Proving Temple's hypothesis for ¹A′, ³A′ and ³A″ in LiHeH⁴⁺ (isosceles triangle with apex angle 75°, R = 1.25 bohr)

Two electrons move in the continuum around fixed nuclei: Li and H are each a distance R from He, at an angle of 75°, where R = 1.25. In atomic units Ĥ = h₁ + h₂ + 1/r₁₂, with h = −∇²/2 − 3/r_Li − 2/r_He − 1/r_H. Energies omit the nuclear repulsion, 2/1.25 + 6/1.25 + 3/1.522 ≈ 8.371. The point group is Cs, with Li at (0.61, 0, 0), He at (−0.57, −0.42, 0) and H at (−0.67, 0.83, 0). In each of the sectors ¹A′ (totally symmetric), ³A′ and ³A″ (transforming like z), the levels are E₀ ≤ E₁ ≤ …, with each multiplet counted once. How much repulsion must a bound on E₁ keep for Temple's inequality to bound E₀?

Bounds are rounded outwards (lower ones and ρ down, upper ones up). Gaps and widths come from the printed numbers, and the gaps are rounded up.

For a normalized ψ of K symmetrized correlated Gaussians, λ = ⟨Ĥ⟩ is an upper bound and r = (Ĥ − λ)ψ is the residual. If λ < ρ ≤ E₁, then (Ĥ − E₀)(Ĥ − ρ) ≥ 0, which gives Temple's E₀ ≥ λ − ‖r‖²/(ρ − λ). Even with half its kinetic energy, h is certified to stay above −12.1. So with T the electrons' kinetic energy and any s > 0, Ĥ + c ≥ (T + s)/2 for c = 24.2 + s/2. Dividing the product by Ĥ + c discounts the residual's short wavelengths, and gives the weighted bound E₀ ≥ λ − μ(ρ + c)/(ρ − λ) for a certified μ ≥ 2⟨r|(T + s)⁻¹|r⟩. Both norms are rounded up far enough to cover the rounding of λ.

The states of h below −1.47 are counted by the eigenvalues above 1 of its Birman–Schwinger kernel. Expanding that in 1518 Sturmians, with a bound on the rest, shows that eigenvalue number 14 is at most 0.952, so there are only 13: 9×a′ + 4×a″. Gaussian orbitals |i⟩ approximate those, and 6×a′ + 3×a″ more, marked °, allow for correlation. Bounds on their residuals prove h ≥ Σ eᵢ|i⟩⟨i| − 1.47(1 − P), where P projects on all 22. These are the main ones used below, with their radius about the centre of charge, their mean inverse distance from each kind of centre (which shows where they sit) and their e:

orbital | √⟨r²⟩ | ⟨1/r_Li⟩ | ⟨1/r_He⟩ | ⟨1/r_H⟩ | e
1a′ | 0.776 | 2.82 | 0.95 | 0.70 | −6.871
2a′ | 0.983 | 1.15 | 2.03 | 0.86 | −4.842
3a′ | 1.29 | 0.82 | 0.89 | 1.25 | −3.423
1a″ | 1.36 | 0.89 | 0.79 | 0.66 | −3.045
4a′ | 1.9 | 0.83 | 0.61 | 0.51 | −2.548
6a′ | 1.9 | 0.73 | 0.68 | 0.78 | −2.185
2a″ | 2.0 | 0.64 | 0.63 | 0.55 | −1.943
7a′ | 2.3 | 0.59 | 0.65 | 0.47 | −1.933
3a″ | 2.1 | 0.54 | 0.54 | 0.55 | −1.789
9a′ | 2.8 | 0.46 | 0.47 | 0.53 | −1.640
4a″ | 2.9 | 0.47 | 0.44 | 0.39 | −1.545
10a′° | 1.8 | 1.25 | 0.86 | 0.63 | −1.186
12a′° | 1.7 | 1.35 | 0.83 | 1.02 | −0.864
14a′° | 1.8 | 1.71 | 1.00 | 0.68 | −0.566
15a′° | 2.0 | 0.97 | 1.06 | 0.84 | −0.451

Without repulsion a configuration has its bare energy, the sum of its e. A state with an electron outside P is only known to lie above −6.871 − 1.47 = −8.341, a ceiling on every bound from these orbitals. Bazley's projection restores part of the repulsion: by Cauchy–Schwarz, 1/r₁₂ is at least the operator that is (Q r₁₂ Q)⁻¹ on a set Q of configurations and 0 elsewhere, so that replacement lowers every level. A bound is set either by an eigenvalue of the matrix inside Q or by something left outside. Q starts from the lowest two configurations. Each later step adds the lowest one outside if that holds the bound down, and otherwise the one that gains most at that step. The first few give a certificate: with their bare energies D on a diagonal and a rounded matrix M ≥ Q r₁₂ Q, completing squares in D + M⁻¹ − x leaves as many negative ones as there are eigenvalues below x. That is done with the exact M⁻¹ and shown rounded, without terms under 0.0005, and rounding M and x can leave it a little below the table's row for the same configurations. The conclusions use each table's last row, and not these short certificates. Each table also shows how far below λ the two bounds on E₀ fall with that ρ, rounded up.

¹A′ has 15·16/2 (a′⊗a′) + 7·8/2 (a″⊗a″) = 148 configurations. With K = 256 (50 s), λ = −12.1760565, ‖r‖² = 0.407, s = 5, c = 26.7 and μ = 8.08×10⁻⁶.

added to Q | its bare energy | ρ set by | ρ | ρ − λ | Temple gap | weighted gap
nothing |  | 1a′ 2a′ | −11.713 | 0.4630565 | 0.879 | 0.0002616
(1a′)² | −6.871 − 6.871 = −13.742 | 1a′ 2a′ | −11.713 | 0.4630565 | 0.879 | 0.0002616
1a′ 2a′ | −6.871 − 4.842 = −11.713 | Q's matrix | −10.775 | 1.4010565 | 0.291 | 0.0000919
1a′ 6a′ | −6.871 − 2.185 = −9.056 | Q's matrix | −10.755 | 1.4210565 | 0.287 | 0.0000907
1a′ 14a′° | −6.871 − 0.566 = −7.437 | Q's matrix | −10.739 | 1.4370565 | 0.284 | 0.0000898
1a′ 7a′ | −6.871 − 1.933 = −8.804 | Q's matrix | −10.725 | 1.4510565 | 0.281 | 0.0000890
1a′ 12a′° | −6.871 − 0.864 = −7.735 | Q's matrix | −10.712 | 1.4640565 | 0.278 | 0.0000883
all 148 |  | Q's matrix | −10.626 | 1.5500565 | 0.263 | 0.0000838

Dropping the repulsion already gives ρ > λ. For the first three, with x = −10.756:

rows of M | rows of M⁻¹, to four decimals | diagonal of D + M⁻¹ − x
0.788  −0.208  −0.049 | 1.3392  0.2513  0.0615 | −1.6468
−0.208  1.162  −0.219 | 0.2513  0.9262  0.1097 | −0.0308
−0.049  −0.219  1.961 | 0.0615  0.1097  0.5237 | 2.2237

The quadratic form is about 2.224(v₃ + 0.028v₁ + 0.049v₂)² − 1.649(v₁ − 0.151v₂)² + 0.0012v₂². Outside Q nothing is below 1a′ 3a′ at −10.294, so E₁ ≥ −10.756, against the table's −10.755.

³A′ has 15·14/2 (a′⊗a′) + 7·6/2 (a″⊗a″) = 126 configurations. With K = 256 (50 s), λ = −10.924535, ‖r‖² = 0.337, s = 5, c = 26.7 and μ = 1.20×10⁻⁵.

added to Q | its bare energy | ρ set by | ρ | ρ − λ | Temple gap | weighted gap
nothing |  | 1a′ 3a′ | −10.294 | 0.630535 | 0.535 | 0.000313
1a′ 2a′ | −6.871 − 4.842 = −11.713 | 1a′ 3a′ | −10.294 | 0.630535 | 0.535 | 0.000313
1a′ 3a′ | −6.871 − 3.423 = −10.294 | Q's matrix | −9.639 | 1.285535 | 0.263 | 0.000160
1a′ 9a′ | −6.871 − 1.640 = −8.511 | Q's matrix | −9.627 | 1.297535 | 0.260 | 0.000158
1a′ 15a′° | −6.871 − 0.451 = −7.322 | Q's matrix | −9.617 | 1.307535 | 0.258 | 0.000157
3a′ 4a′ | −3.423 − 2.548 = −5.971 | Q's matrix | −9.610 | 1.314535 | 0.257 | 0.000157
3a′ 10a′° | −3.423 − 1.186 = −4.609 | Q's matrix | −9.605 | 1.319535 | 0.256 | 0.000156
all 126 |  | Q's matrix | −9.579 | 1.345535 | 0.251 | 0.000153

Dropping the repulsion already gives ρ > λ. For the first three, with x = −9.628:

rows of M | rows of M⁻¹, to four decimals | diagonal of D + M⁻¹ − x
1.405  −0.025  −0.011 | 0.7120  0.0125  0.0043 | −1.3730
−0.025  1.527  −0.309 | 0.0125  0.6704  0.0755 | 0.0044
−0.011  −0.309  2.745 | 0.0043  0.0755  0.3728 | 1.4898

The quadratic form is about 1.490(v₃ + 0.003v₁ + 0.051v₂)² − 1.373(v₁ − 0.009v₂)² + 0.0006v₂². Outside Q nothing is below 1a′ 4a′ at −9.419, so E₁ ≥ −9.628, against the table's −9.627.

³A″ has 15·7 (a′⊗a″) = 105 configurations. With K = 256 (71 s), λ = −9.163622, ‖r‖² = 0.556, s = 5, c = 26.7 and μ = 3.38×10⁻⁵.

added to Q | its bare energy | ρ set by | ρ | ρ − λ | Temple gap | weighted gap
nothing |  | 1a′ 2a″ | −8.814 | 0.349622 | 1.60 | 0.001730
1a′ 1a″ | −6.871 − 3.045 = −9.916 | 1a′ 2a″ | −8.814 | 0.349622 | 1.60 | 0.001730
1a′ 2a″ | −6.871 − 1.943 = −8.814 | 1a′ 3a″ | −8.660 | 0.503622 | 1.11 | 0.001211
1a′ 3a″ | −6.871 − 1.789 = −8.660 | 1a′ 4a″ | −8.416 | 0.747622 | 0.744 | 0.000827
1a′ 4a″ | −6.871 − 1.545 = −8.416 | ceiling | −8.341 | 0.822622 | 0.676 | 0.000755

Dropping the repulsion already gives ρ > λ. For the first three, with x = −8.304:

rows of M | rows of M⁻¹, to four decimals | diagonal of D + M⁻¹ − x
1.486  −0.184  −0.037 | 0.6810  0.0627  0.0111 | −0.9310
−0.184  1.994  0.021 | 0.0627  0.5073  −0.0039 | −0.0027
−0.037  0.021  2.157 | 0.0111  −0.0039  0.4638 | 0.1078

The quadratic form is about −0.931(v₁ − 0.067v₂ − 0.012v₃)² + 0.108(v₃ − 0.029v₂)² + 0.0015v₂². Outside Q nothing is below 1a′ 4a″ at −8.416, so E₁ ≥ −8.416.

Below, E₀ is enclosed by λ and the smallest gap. Separate Ritz calculations bound E₁ from above. The width of E₀'s enclosure is given relative to the ionization energy (the ion's ground energy, from a separate trial function, less this level's upper bound: −6.869 + 12.176 = 5.307 for ¹A′, −6.869 + 10.924 = 4.055 for ³A′, −6.869 + 9.163 = 2.294 for ³A″).

sector | leading configurations of E₀ → E₁ (uncertified) | E₀ | width | E₁ | E₁ − E₀
¹A′ | (1a′)² (93%) → 1a′ 2a′ (92%) | [−12.1761403, −12.1760565] | 0.0016% | [−10.626, −10.522] | [1.550, 1.655]
³A′ | 1a′ 2a′ (over 99%) → 1a′ 3a′ (98%) | [−10.924688, −10.924535] | 0.0038% | [−9.579, −9.563] | [1.345, 1.362]
³A″ | 1a′ 1a″ (97%) → not identified | [−9.164377, −9.163622] | 0.033% | [−8.341, −8.222] | [0.822, 0.943]

The second Ritz value of ψ's Gaussians, −9.535 in ³A′ and −8.215 in ³A″, is above E₁ and would be a false ρ. The lowest triplet is ³A′, as the same methods give ³A″ ≥ −9.164377.